The ground-state spin of Fe₈ as a sulfide-bridged doubly bridged double cubane

Sites 1, 2, 7, 8 are Fe³⁺ (s = 5/2); sites 3, 4, 5, 6 are Fe²⁺ (s = 2). H = Σ J Sᵢ·Sⱼ over 14 bonds (model values, cm⁻¹):
J = 300 on 1–2, 7–8
J = 250 on 1–3, 1–4, 2–3, 2–4, 5–7, 5–8, 6–7, 6–8
J = 150 on 3–6, 4–5
J = 100 on 3–4, 5–6
Without diagonalizing, which total spin from 0 to 18 has the least energy E(S)? M is the total Sᶻ.

Bounds are rounded outwards (lower ones down, upper ones up). Differences and the percentage come from the printed bounds.

Lieb–Mattis fails on the loop 1–2–3–1, with its 3 antiferromagnetic bonds. A best collinear state turns 3, 4, 7, 8 down and frustrates 1–2, 3–4, 5–6, 7–8, for an energy −15750 + 2×4550 = −6650 and |M| = 0.

S(A) sums the spins on the sites A, and a ⊗ b → c gives the sizes of two spins and of their sum. In a coupled state Sᵢ acts as gᵢS(A) (projection theorem), with g = 1 at first. Joining A to B adds the energy K times the product S(A)·S(B), where K = Σ J gᵢgⱼ over the bonds between them:
  Align S(3,4) to 4: g = 1/2, inner bonds 100×4 = 400.
  Align S(5,6) to 4: g = 1/2, inner bonds 100×4 = 400.
  S₁ with S₂, 5/2 ⊗ 5/2 → 3: product (12 − 8.75 − 8.75)/2 = −2.75, K = 300, energy −825; g scales by 1/2 and 1/2.
  S₇ with S₈, 5/2 ⊗ 5/2 → 3: product (12 − 8.75 − 8.75)/2 = −2.75, K = 300, energy −825; g scales by 1/2 and 1/2.
  S(1,2) with S(3,4), 3 ⊗ 4 → 1: product (2 − 12 − 20)/2 = −15, K = 4×250×(1/2)×(1/2) = 250, energy −3750; g scales by (12 − 15)/2 = −3/2 and 5/2.
  S(1,2,3,4) with S(7,8), 1 ⊗ 3 → 4: product (20 − 2 − 12)/2 = 3, K = 0, energy 0; g scales by (2 + 3)/20 = 1/4 and 3/4.
  S(1,2,3,4,7,8) with S(5,6), 4 ⊗ 4 → 0: product (0 − 20 − 20)/2 = −20, K = 2×150×(5/16)×(1/2) + 4×250×(3/8)×(1/2) = 234.375, energy −4687.5.
So min E ≤ 2×400 − 2×825 − 3750 − 4687.5 = −9287.5, with S = 0. A matrix-product state certifies E(0) ≤ −9487.4. Any sector with a lower bound above that is out.

Split H − 600M into solvable pieces, whose minima add up to a lower bound. M′ is a piece's own M:
  −100 S₃·S₄ is least at 2 ⊗ 2 → 4: 100×(−4) = −400; likewise S₅·S₆
  150 S₃·S₆ − 100M′ is least at 2 ⊗ 2 → 0: 150×(−6) − 100×0 = −900; likewise S₄·S₅
  25 S(1,2,3)² − 100M′ is least at spin 1: 25×2 − 100×1 = −50; likewise S(1,2,4)², S(5,7,8)² and S(6,7,8)²
  100 S(1,2,3,4)² − 400M′ is least at spin 1: 100×2 − 400×1 = −200; likewise S(5,6,7,8)²
Bonds in several pieces get their full J: 200 + 2×50 = 300 on 1–2; 200 + 50 = 250 on 1–3; 200 − 100 = 100 on 3–4 (and bonds equivalent by symmetry). The pieces' fields total 400 + 2×100 = 600 on every site. Subtract the squares' s(s+1) terms, 8250. The sum is −2×400 − 2×900 − 4×50 − 2×200 − 8250 = −11450, so at M = S, E(S) ≥ −11450 + 600S. That reaches −9487.4 at S ≈ 3.27, and excludes S ≥ 4.

A moment bound minimizes ⟨H⟩ requiring only ⟨O†O⟩ ≥ 0 for spin polynomials O of a given degree (at degree 3, scalars and vectors on connected sites), and that S² acts as S(S+1) in the moments used. Optimality adds two facts about a sector's lowest state: ⟨[H, Sᵢ·Sⱼ×Sₖ]⟩ = 0, and ⟨[O, [H, O]]⟩ ≥ 0 for O = Σ c Sᵢ·Sⱼ. Certified bounds on E(S) (costs are for S = 0), with a dash where one wasn't run:
S | multiplets | degree 1 (7 moments, <0.1 s) ≥ | degree 2 (67, 0.1 s) ≥ | + optimality (67, 0.3 s) ≥ | + degree 3 (278, 2 s) ≥ | trial ≤
0 | 1650 | −10850.1 | −9533.2 | −9524.9 | −9498.8 | −9487.4
1 | 4735 | −10707.9 | −9387.9 | −9382.1 | −9348.3 | −9331.2
2 | 7221 | −10423.7 | −9093.8 | – | – | –
3 | 8844 | −9997.4 | −8651.4 | – | – | –
The spins not listed are already excluded.

Degree 1 removes none; degree 2 removes S = 1, 2 and 3. E(0) is enclosed to 11.4 cm⁻¹ (0.12% of 9487.4). So the ground state has S = 0, as the collinear state suggests. The lowest level of another spin lies between −9348.3 + 9487.4 = 139.1 and −9331.2 + 9498.8 = 167.6 cm⁻¹ higher.

Uncertified, symmetrized ⟨Sᵢ·Sⱼ⟩ at S = 0 in the last relaxation (trial state in brackets), for one bond of each symmetry class: −2.11 (−2.75) on 1–2, −3.88 (−3.66) on 1–3, 3.84 (3.82) on 3–4, −4.17 (−4.26) on 3–6.